Intermediate Hamiltonians for a sum of two powers

In the continuum in three dimensions, H = −∇² + V(r) (ħ = 1, mass ½), with V(r) = r² + 15√r. Bound the lowest level E with ℓ = 0 and with ℓ = 1, by splitting off a solvable harmonic Hamiltonian H₀ and projecting the rest on N functions. Errors, in brackets, are relative to the kinetic energy.

Bounds are rounded outwards (lower ones down, upper ones up). Errors come from the printed numbers.

Write H = H₀ + W with W > 0. By Cauchy–Schwarz, W ≥ Σ|i⟩(B⁻¹)ᵢⱼ⟨j| for any N functions, where Bᵢⱼ = ⟨i|1/W|j⟩. Bazley takes H₀'s lowest eigenstates, so the levels are bounded below by those of an N×N matrix, but capped at the first level of H₀ that is left out. Ritz's upper bound uses ⟨i|W|j⟩ in place of B⁻¹. Integrals and eigenvalues are enclosed in interval arithmetic, and errors are measured from the middle of a validated node count's interval. The tables give that matrix's lowest eigenvalue, the cap, and the resulting bounds.

For ℓ = 0, 16.6657 < E < 16.6658, with a kinetic energy near 3.70, and the next level is between 24.534 and 24.535, with a kinetic energy near 6.10. The base potential r² leaves W = 15√r. H₀'s levels begin 3, 7 and 11, and its first two reduced radial functions are r e^(−r²/2) and (1 − 2r²/3)r e^(−r²/2). In the first, ⟨1/W⟩ ≈ 0.0681844, whose inverse 14.6661 replaces ⟨W⟩ ≈ 15.5558. For N = 2, with normalized functions, B ≈ [[0.0681844, 0.0139181], [0.0139181, 0.0596613]] and B⁻¹ ≈ [[15.3994, −3.59246], [−3.59246, 17.5994]].
N | matrix's lowest | cap | lower | Ritz | lower, next level
1 | 17.666 | 7 | 7.00 (261%) | 18.56 (51%) | 7.0 (287%)
2 | 16.7543 | 11 | 11.00 (153%) | 17.37 (19%) | 11.0 (222%)
3 | 16.562 | 15 | 15.00 (45%) | 16.97 (8.2%) | 15.00 (156%)
4 | 16.5396 | 19 | 16.53 (3.7%) | 16.81 (3.9%) | 19.00 (91%)
6 | 16.5768 | 27 | 16.576 (2.4%) | 16.709 (1.2%) | 24.43 (1.7%)
The cap sets the lower bound on E at N = 1, 2 and 3.

Lowering the base to r² − 6 makes W more nearly constant, but lowers the caps. In its lowest state, ⟨1/W⟩ ≈ 0.0477079, whose inverse 20.9609 replaces ⟨W⟩ ≈ 21.5558. For N = 2, with normalized functions, B ≈ [[0.0477079, 0.00686263], [0.00686263, 0.0426904]] and B⁻¹ ≈ [[21.4571, −3.44930], [−3.44930, 23.9790]].
N | matrix's lowest | cap | lower | Ritz | lower, next level
1 | 17.961 | 1 | 1.0 (423%) | 18.56 (51%) | 1.0 (386%)
2 | 16.971 | 5 | 5.0 (315%) | 17.37 (19%) | 5.0 (320%)
3 | 16.7140 | 9 | 9.00 (207%) | 16.97 (8.2%) | 9.0 (255%)
4 | 16.6452 | 13 | 13.00 (99%) | 16.81 (3.9%) | 13.0 (189%)
6 | 16.6314 | 21 | 16.631 (0.94%) | 16.709 (1.2%) | 21.00 (58%)
The cap sets the lower bound on E at N = 1, 2, 3 and 4.
The lowered base gives the better lower bound on E at N = 6.

For ℓ = 1, 21.47061 < E < 21.47062, with a kinetic energy near 5.04, and the next level is between 28.1745 and 28.1746, with a kinetic energy near 7.30. With the base r², H₀'s levels begin 5, 9 and 13, and its first two reduced radial functions are r²e^(−r²/2) and (1 − 2r²/5)r²e^(−r²/2). In the first, ⟨1/W⟩ ≈ 0.0568203, whose inverse 17.5993 replaces ⟨W⟩ ≈ 18.1484. For N = 2, with normalized functions, B ≈ [[0.0568203, 0.00898408], [0.00898408, 0.0525588]] and B⁻¹ ≈ [[18.0882, −3.09189], [−3.09189, 19.5548]].
N | matrix's lowest | cap | lower | Ritz | lower, next level
1 | 22.599 | 9 | 9.0 (247%) | 23.15 (33%) | 9.0 (263%)
2 | 21.695 | 13 | 13.00 (168%) | 22.04 (11%) | 13.0 (208%)
3 | 21.4867 | 17 | 17.00 (89%) | 21.69 (4.4%) | 17.0 (153%)
4 | 21.4458 | 21 | 21.00 (9.3%) | 21.560 (1.8%) | 21.00 (98%)
6 | 21.4497 | 29 | 21.449 (0.43%) | 21.491 (0.40%) | 28.139 (0.49%)
The cap sets the lower bound on E at N = 1, 2, 3 and 4.

Lowering the base to r² − 6 makes W more nearly constant, but lowers the caps. In its lowest state, ⟨1/W⟩ ≈ 0.0421046, whose inverse 23.7504 replaces ⟨W⟩ ≈ 24.1484. For N = 2, with normalized functions, B ≈ [[0.0421046, 0.00494529], [0.00494529, 0.0393594]] and B⁻¹ ≈ [[24.1061, −3.02880], [−3.02880, 25.7874]].
N | matrix's lowest | cap | lower | Ritz | lower, next level
1 | 22.750 | 3 | 3.0 (366%) | 23.15 (33%) | 3.0 (345%)
2 | 21.794 | 7 | 7.0 (287%) | 22.04 (11%) | 7.0 (290%)
3 | 21.5474 | 11 | 11.0 (208%) | 21.69 (4.4%) | 11.0 (235%)
4 | 21.4817 | 15 | 15.00 (128%) | 21.560 (1.8%) | 15.0 (180%)
6 | 21.46318 | 23 | 21.4631 (0.15%) | 21.491 (0.40%) | 23.00 (71%)
The cap sets the lower bound on E at N = 1, 2, 3 and 4.
The lowered base gives the better lower bound on E at N = 6.